Casimir bounds for Mn₉ as a ring of 3 diamonds

Sites 1, 4, 7 are Mn⁴⁺ (s = 3/2); sites 2, 3, 5, 6, 8, 9 are Mn³⁺ (s = 2). H = Σ J Sᵢ·Sⱼ over 15 bonds (model values, cm⁻¹):
J = 60 on 1–2, 1–3, 1–8, 1–9, 2–4, 3–4, 4–5, 4–6, 5–7, 6–7, 7–8, 7–9
J = −4 on 2–3, 5–6, 8–9
Bound E₀, the lowest of its 1,000,000 energies, by splitting H into solvable pieces.

Bounds are rounded outwards (lower ones down, upper ones up). Gaps, the slack and its shares come from the printed numbers.

If H is a sum of pieces, E₀ is at least the sum of their lowest eigenvalues. S(A) sums the spins on the sites A, so S(A)² = Σ s(s+1) + 2Σ Sᵢ·Sⱼ. Two such spins of sizes a and b, coupled to c (written a ⊗ b → c), have S(A)·S(B) = [c(c+1) − a(a+1) − b(b+1)]/2. Images are under the 48 symmetries generated by (5 6), (8 9), (2 3), (2 8)(3 9)(4 7) and (1 4)(5 8)(6 9).

Minimizing each bond, E₀ ≥ −12×60×(3/2)×(2 + 1) − 3×4×2×2 = −3288. That would need S₁·S(2,3,8,9) = −4×4.5 = −18, below its minimum −13.5.

A star is a site with some of its neighbours. A linear program shares the couplings among stars:
  60 S₁·S(2,3,8,9) ≥ −60×(3/2)×(8 + 1) = −810; likewise S₄·S(2,3,5,6) and S₇·S(5,6,8,9)
  −4 S₂·S₃ ≥ −4×2×2 = −16; likewise S₅·S₆ and S₈·S₉
So E₀ ≥ −3×810 − 3×16 = −2478. Triangles such as S(1,2,3)² gain nothing. Bicliques such as S(1,4)·S(2,3) gain nothing.

Any state's mean energy bounds E₀ from above. A collinear state with 2, 3, 5, 6, 8, 9 down satisfies every bond and gives −12×180 − 3×16 = −2208. In a coupled state Sᵢ acts as gᵢS(A) (projection theorem), with g = 1 at first. Joining A to B adds the energy K times the product S(A)·S(B), where K = Σ J gᵢgⱼ over the bonds between them:
  Align S(1,4) to 3: g = 1/2.
  Align S(2,3) to 4: g = 1/2, inner bonds −4×4 = −16.
  Align S(5,6,8,9) to 8: g = 1/4, inner bonds −2×4×4 = −32.
  S(5,6,8,9) with S₇, 8 ⊗ 3/2 → 13/2: product (48.75 − 72 − 3.75)/2 = −13.5, K = 4×60×(1/4) = 60, energy −810; g scales by (72 − 13.5)/48.75 = 6/5 and −1/5.
  S(2,3) with S(5…9), 4 ⊗ 13/2 → 21/2: product (120.75 − 20 − 48.75)/2 = 26, K = 0, energy 0; g scales by (20 + 26)/120.75 = 8/21 and 13/21.
  S(1,4) with S(2,3,5…9), 3 ⊗ 21/2 → 15/2: product (63.75 − 12 − 120.75)/2 = −34.5, K = 4×60×(4/21)×(1/2) + 4×60×(13/70)×(1/2) = 316/7, energy −10902/7.
So E₀ ≤ −16 − 32 − 810 − 10902/7 = −16908/7, with S = 15/2.

method | certified E₀ | relative gap to −2458.7
15 bonds | ≥ −3288.0 | 34%
+ 57 stars | ≥ −2478.0 | 0.78%
+ 6 triangles | ≥ −2478.0 | 0.78%
+ 3 bicliques | ≥ −2478.0 | 0.78%
+ mixtures of S(A)², S(B)², S(A)·S(B) (0.1 s) | ≥ −2478.0 | 0.78%
SDP, ⟨O†O⟩ ≥ 0 for O linear in the spins (5 moments, <0.1 s) | ≥ −3487.3 | 42%
SDP, O quadratic (52 moments, 0.1 s) | ≥ −2460.1 | 0.057%
collinear | ≤ −2208.0 | 10%
coupled | ≤ −2415.4 | 1.8%
matrix-product state (28 multiplets kept, S = 15/2, 1 s) | ≤ −2458.7 | 0

Uncertified ⟨Sᵢ·Sⱼ⟩, averaged over images, in the matrix-product state (coupled state in brackets): −3.35 (−3.29) on 1–2, 4.00 (4.00) on 2–3. The last split's slack, −2458.7 + 2478 = 19.3, divides among its pieces by how far their means in that state (from unrounded correlations) exceed their minima:
piece | mean | minimum | share with images
60 S₁·S(2,3,8,9) | −803.58 | −810 | 100%
−4 S₂·S₃ | −16 | −16 | 0%